Does a stack of four dielectric layers reflect at every angle up to 60°?

An infinite stack of period 1 has thicknesses d = 0.2, 0.2, 0.3 and 0.3 and permittivities ε = 2, 4, 2 and 8. Let ν be the period over the vacuum wavelength, and λ = (2πν)². Light that has angle θ in vacuum obeys −(p u′)′ = λ w u, with p = 1 and w = ε − sin²θ for TE waves, or p = 1/ε and w = 1 − sin²θ/ε for TM waves. The first gap runs from ν₁ to ν₂. Is any frequency in it for both polarizations and all θ ≤ 60°?

Bounds are rounded outwards (lower ones down, upper ones up). Percentages come from the printed numbers.

As θ grows w falls, so by min–max every edge rises, and only ν₂ at 0° and ν₁ at 60° matter. At 0° the two polarizations have the same bands, so start there with TE. The edges are the two lowest antiperiodic eigenvalues λⱼ = 1/xⱼ, and by Hadamard's theorem the period's transfer matrix has (2 + tr T)/4 = Π(1 − λxⱼ). A layer with r = d/p, m = wd and φ² = λrm multiplies (u, pu′) by [[cos φ, r sin φ/φ], [−λm sin φ/φ, cos φ]]. The running product T is a power series with exact rational coefficients, shown here cut short and rounded:

through layer | r | m | T₁₁ | T₁₂ | T₂₁ | T₂₂
1 | 0.2 | 0.4 | 1 − 0.04λ + 0.00026667λ² | 0.2 − 0.0026667λ | −0.4λ + 0.0053333λ² | 1 − 0.04λ + 0.00026667λ²
2 | 0.2 | 0.8 | 1 − 0.2λ + 0.0077333λ² | 0.4 − 0.032λ | −1.2λ + 0.090667λ² | 1 − 0.28λ + 0.010933λ²
3 | 0.3 | 0.6 | 1 − 0.65λ + 0.065083λ² | 0.7 − 0.161λ | −1.8λ + 0.33667λ² | 1 − 0.61λ + 0.063883λ²
4 | 0.3 | 2.4 | 1 − 1.55λ + 0.48648λ² | 1 − 0.632λ | −4.2λ + 2.8327λ² | 1 − 2.65λ + 0.89308λ²

The full, unrounded product has
(2 + tr T)/4 ≈ 1 − 1.05 λ + 0.3448917 λ² − 0.04455793 λ³ + 0.003060610 λ⁴ − 0.0001303903 λ⁵ + …

The xⱼ are the Green's operator's eigenvalues, all positive, and Newton's identities give its traces sₙ = Σ xⱼⁿ:
s₁ = Σr Σm/4 = 1×4.2/4 = 1.05
s₂ ≈ 1.05 s₁ − 0.3448917 × 2 ≈ 0.4127166
s₃ ≈ 1.05 s₂ − 0.3448917 s₁ + 0.04455793 × 3 ≈ 0.2048899
s₄ ≈ 1.05 s₃ − 0.3448917 s₂ + 0.04455793 s₁ − 0.003060610 × 4 ≈ 0.1073353
s₅ ≈ 1.05 s₄ − 0.3448917 s₃ + 0.04455793 s₂ − 0.003060610 s₁ + 0.0001303903 × 5 ≈ 0.05786535

Since x₁ ≤ s₁, ν₁ ≥ 0.155 (Lyapunov, Krein). The ratio sₙ/sₙ₋₁ bounds x₁ from below, being a weighted mean of the xⱼ. Likewise the roots of (s₃ − xs₂)(s₅ − xs₄) = (s₄ − xs₃)² are Ritz values, and bound x₁ and x₂ from below. From these s₂ to s₅, x² − 0.814971x + 0.144516 ≈ 0, so x₁ ≥ 0.55421 and x₂ ≥ 0.260. Each leaves less of s₅ for the other: x₁⁵ + x₂⁵ ≤ s₅, with x₂ ≤ x₁, gives x₁ ≤ 0.56323 and x₂ ≤ 0.355. The exact traces confirm all four. Without rounding, in terms of ν = 1/(2π√x), and ending at other traces, against a true gap of about 0.07453 (uncertified, from the roots of 2 + tr T):

last trace | ν₁ | ν₂ | share of the gap proved
1 | ≥ 0.155 | ≥ 0.219 | none
2 | [0.198, 0.254] | ≥ 0.236 | none
3 | [0.207, 0.226] | ≥ 0.241 | 20.1%
4 | [0.2103, 0.2185] | [0.248, 0.510] | 39.6%
5 | [0.2120, 0.2138] | [0.267, 0.312] | 71.4%
6 | [0.21259, 0.21277] | [0.2823, 0.2906] | 93.3%
7 | [0.212651, 0.212666] | [0.2863, 0.2877] | 98.8%
8 | [0.2126563, 0.2126576] | [0.28706, 0.28727] | 99.8%
9 | [0.2126567, 0.2126569] | [0.287168, 0.287201] | 99.97%

For TM at 60°:

through layer | r | m | T₁₁ | T₁₂ | T₂₁ | T₂₂
1 | 0.4 | 0.125 | 1 − 0.025λ + 0.00010417λ² | 0.4 − 0.0033333λ | −0.125λ + 0.0010417λ² | 1 − 0.025λ + 0.00010417λ²
2 | 0.8 | 0.1625 | 1 − 0.19λ + 0.0054333λ² | 1.2 − 0.066667λ | −0.2875λ + 0.01675λ² | 1 − 0.155λ + 0.0043833λ²
3 | 0.6 | 0.1875 | 1 − 0.41875λ + 0.029933λ² | 1.8 − 0.23842λ | −0.475λ + 0.0720625λ² | 1 − 0.43625λ + 0.030348λ²
4 | 2.4 | 0.271875 | 1 − 1.885λ + 0.48121λ² | 4.2 − 2.1337λ | −0.746875λ + 0.37045λ² | 1 − 1.2519λ + 0.30845λ²

The full, unrounded product has
(2 + tr T)/4 ≈ 1 − 0.784219 λ + 0.197417 λ² − 0.0197644 λ³ + 0.00105638 λ⁴ − 3.50750×10⁻⁵ λ⁵ + …

s₁ = Σr Σm/4 = 4.2×0.746875/4 = 0.78421875
s₂ ≈ 0.784219 s₁ − 0.197417 × 2 ≈ 0.220165
s₃ ≈ 0.784219 s₂ − 0.197417 s₁ + 0.0197644 × 3 ≈ 0.0771327
s₄ ≈ 0.784219 s₃ − 0.197417 s₂ + 0.0197644 s₁ − 0.00105638 × 4 ≈ 0.0282987
s₅ ≈ 0.784219 s₄ − 0.197417 s₃ + 0.0197644 s₂ − 0.00105638 s₁ + 3.50750×10⁻⁵ × 5 ≈ 0.0106634

From these s₂ to s₅, x² − 0.58717x + 0.077174 ≈ 0, so x₁ ≥ 0.38854 and x₂ ≥ 0.198. Then x₁ ≤ 0.40093 and x₂ ≤ 0.283. The exact traces confirm all four. Without rounding, in terms of ν = 1/(2π√x), and ending at other traces, against a true gap of about 0.068248:

last trace | ν₁ | ν₂ | share of the gap proved
1 | ≥ 0.179 | ≥ 0.254 | none
2 | [0.232, 0.301] | ≥ 0.276 | none
3 | [0.243, 0.269] | ≥ 0.279 | 14.7%
4 | [0.248, 0.262] | [0.285, 0.634] | 33.7%
5 | [0.2513, 0.2554] | [0.299, 0.358] | 63.9%
6 | [0.25264, 0.25314] | [0.315, 0.326] | 90.6%
7 | [0.252818, 0.252864] | [0.3201, 0.3218] | 98.5%
8 | [0.2528350, 0.2528392] | [0.32094, 0.32119] | 99.8%
9 | [0.2528365, 0.2528369] | [0.321063, 0.321099] | 99.97%

So ν₁ at 60° lies in [0.2528365, 0.2528369] for TM, and nine traces likewise put it in [0.22826, 0.22827] for TE, against [0.287168, 0.287201] for ν₂ at 0°. Hence 0.2528369 < ν < 0.287168 is in the gap throughout, which is 46% of the gap proved at 0°.